A Schur complement for the quantum Blume–Capel model on a triangle

The bonds ⟨ij⟩ are 1–2, 1–3, 2–3. For spins 1, H = Σ J SᵢᶻSⱼᶻ + Σ D (Sᵢᶻ)² − Σ h Sᵢˣ. Enclose the lowest eigenvalue E₀ for
  (a) J = 1; D = 2; h = 2
  (b) J = 1; D = 4; h = 2
  (c) J = −1; D = 4; h = 4

Bounds, including intermediate ones, are rounded outwards (lower ones down, upper ones up). Percentages come from the rounded numbers as printed.

(a) To avoid roots, write each coefficient as ψ times √2 for every site with Sᶻ = 0. No off-diagonal element is positive, so by Perron–Frobenius some ground state is nonnegative and has every symmetry. Up to the site permutations (1 2 3) and (1 2), and flipping all spins, the amplitudes (with their weights) are ψ₁ on ↑↑↑ (2), ψ₂ on ↑↑0 (12), ψ₃ on ↑↑↓ (6), ψ₄ on ↑00 (24), ψ₅ on ↑0↓ (12), ψ₆ on 000 (8). The weight w counts the configurations that share an amplitude, times 2 for each site with Sᶻ = 0. H is symmetric for the squared norm Σ wψ², and ⟨H⟩ = Σ wψ(Hψ)/Σ wψ². On the amplitudes, H acts as
  (Hψ)₁ = 9ψ₁ − 6ψ₂
  (Hψ)₂ = −ψ₁ + 5ψ₂ − ψ₃ − 4ψ₄
  (Hψ)₃ = −2ψ₂ + 5ψ₃ − 4ψ₅
  (Hψ)₄ = −2ψ₂ + 2ψ₄ − 2ψ₅ − 2ψ₆
  (Hψ)₅ = −2ψ₃ − 4ψ₄ + 3ψ₅
  (Hψ)₆ = −6ψ₄

Single out ψ₆, which has the lowest diagonal entry. Call its index a, and write Hₐₖ for the coefficient of ψₖ in (Hψ)ₐ. The block Q of the other amplitudes has no positive off-diagonal element. So for any positive vector u, it exceeds the diagonal matrix of the ratios dₖ = (Qu)ₖ/uₖ by a sum of squares. Eliminating those amplitudes then proves H ≥ E, if E is below every dₖ and Σₖ HₐₖHₖₐ/(dₖ − E) ≤ Hₐₐ − E. With u = (1, …, 1) the ratios are 3, −1, −1, −2, −3, and E = −4.65 passes:
  12/(−2 + 4.65) ≤ 4.5284 ≤ 4.65.

With u = (6, 11, 9, 19, 14) the ratios are −2, −36/11, −11/3, −12/19, −26/7, and E = −3.8 passes:
  12/(−12/19 + 3.8) ≤ 3.7874 ≤ 3.8.

For an upper bound, ψ = (2, 4, 3, 7, 5, 11) has Hψ = (−6, −13, −13, −26, −19, −42) and ⟨H⟩ = (−24 − 624 − 234 − 4368 − 1140 − 3696)/(8 + 192 + 54 + 1176 + 300 + 968) = −5043/1349 ≤ −3.7383. Second-order perturbation theory, Hₐₐ − Σₖ HₐₖHₖₐ/(Hₖₖ − Hₐₐ), gives −6, provably too low.

Hence −3.8 ≤ E₀ ≤ −3.7383, a gap of 1.7% of the trial energy's depth below the best unsymmetrized configuration (at 0). Numerically (uncertified) E₀ ≈ −3.7420, so the lower bound has 94% of the slack.

(b) Now
  (Hψ)₁ = 15ψ₁ − 6ψ₂
  (Hψ)₂ = −ψ₁ + 9ψ₂ − ψ₃ − 4ψ₄
  (Hψ)₃ = −2ψ₂ + 11ψ₃ − 4ψ₅
  (Hψ)₄ = −2ψ₂ + 4ψ₄ − 2ψ₅ − 2ψ₆
  (Hψ)₅ = −2ψ₃ − 4ψ₄ + 7ψ₅
  (Hψ)₆ = −6ψ₄

Single out ψ₆. With u = (1, …, 1) the ratios are 9, 3, 5, 0, 1, and E = −3.5 passes:
  12/(0 + 3.5) ≤ 3.4286 ≤ 3.5.

With u = (1, 2, 1, 4, 2) the ratios are 3, 0, −1, 2, −2, and E = −2.61 passes:
  12/(2 + 2.61) ≤ 2.6031 ≤ 2.61.

For an upper bound, ψ = (1, 4, 2, 10, 5, 24) has Hψ = (−9, −7, −6, −26, −9, −60) and ⟨H⟩ = (−18 − 336 − 72 − 6240 − 540 − 11520)/(2 + 192 + 24 + 2400 + 300 + 4608) = −9363/3763 ≤ −2.4881. Second-order perturbation theory gives −3, provably too low.

Hence −2.61 ≤ E₀ ≤ −2.4881, a gap of 4.9% of the trial energy's depth below the best unsymmetrized configuration (at 0). Numerically E₀ ≈ −2.4919, so the lower bound has 97% of the slack.

(c) Now
  (Hψ)₁ = 9ψ₁ − 12ψ₂
  (Hψ)₂ = −2ψ₁ + 7ψ₂ − 2ψ₃ − 8ψ₄
  (Hψ)₃ = −4ψ₂ + 13ψ₃ − 8ψ₅
  (Hψ)₄ = −4ψ₂ + 4ψ₄ − 4ψ₅ − 4ψ₆
  (Hψ)₅ = −4ψ₃ − 8ψ₄ + 9ψ₅
  (Hψ)₆ = −12ψ₄

Single out ψ₆. With u = (1, …, 1) the ratios are −3, −5, 1, −4, −3, and E = −9.24 passes:
  48/(−4 + 9.24) ≤ 9.1604 ≤ 9.24.

With u = (3, 3, 2, 4, 3) the ratios are −3, −7, −5, −2, −13/3, and E = −8.04 passes:
  48/(−2 + 8.04) ≤ 7.9471 ≤ 8.04.

For an upper bound, ψ = (4, 6, 3, 9, 5, 14) has Hψ = (−36, −44, −25, −64, −39, −108) and ⟨H⟩ = (−288 − 3168 − 450 − 13824 − 2340 − 12096)/(32 + 432 + 54 + 1944 + 300 + 1568) ≤ −7.4286. Second-order perturbation theory gives −12, provably too low.

Hence −8.04 ≤ E₀ ≤ −7.4286, a gap of 8.2% of the trial energy's depth below the best unsymmetrized configuration (at 0). Numerically E₀ ≈ −7.4351, so the lower bound has 99% of the slack.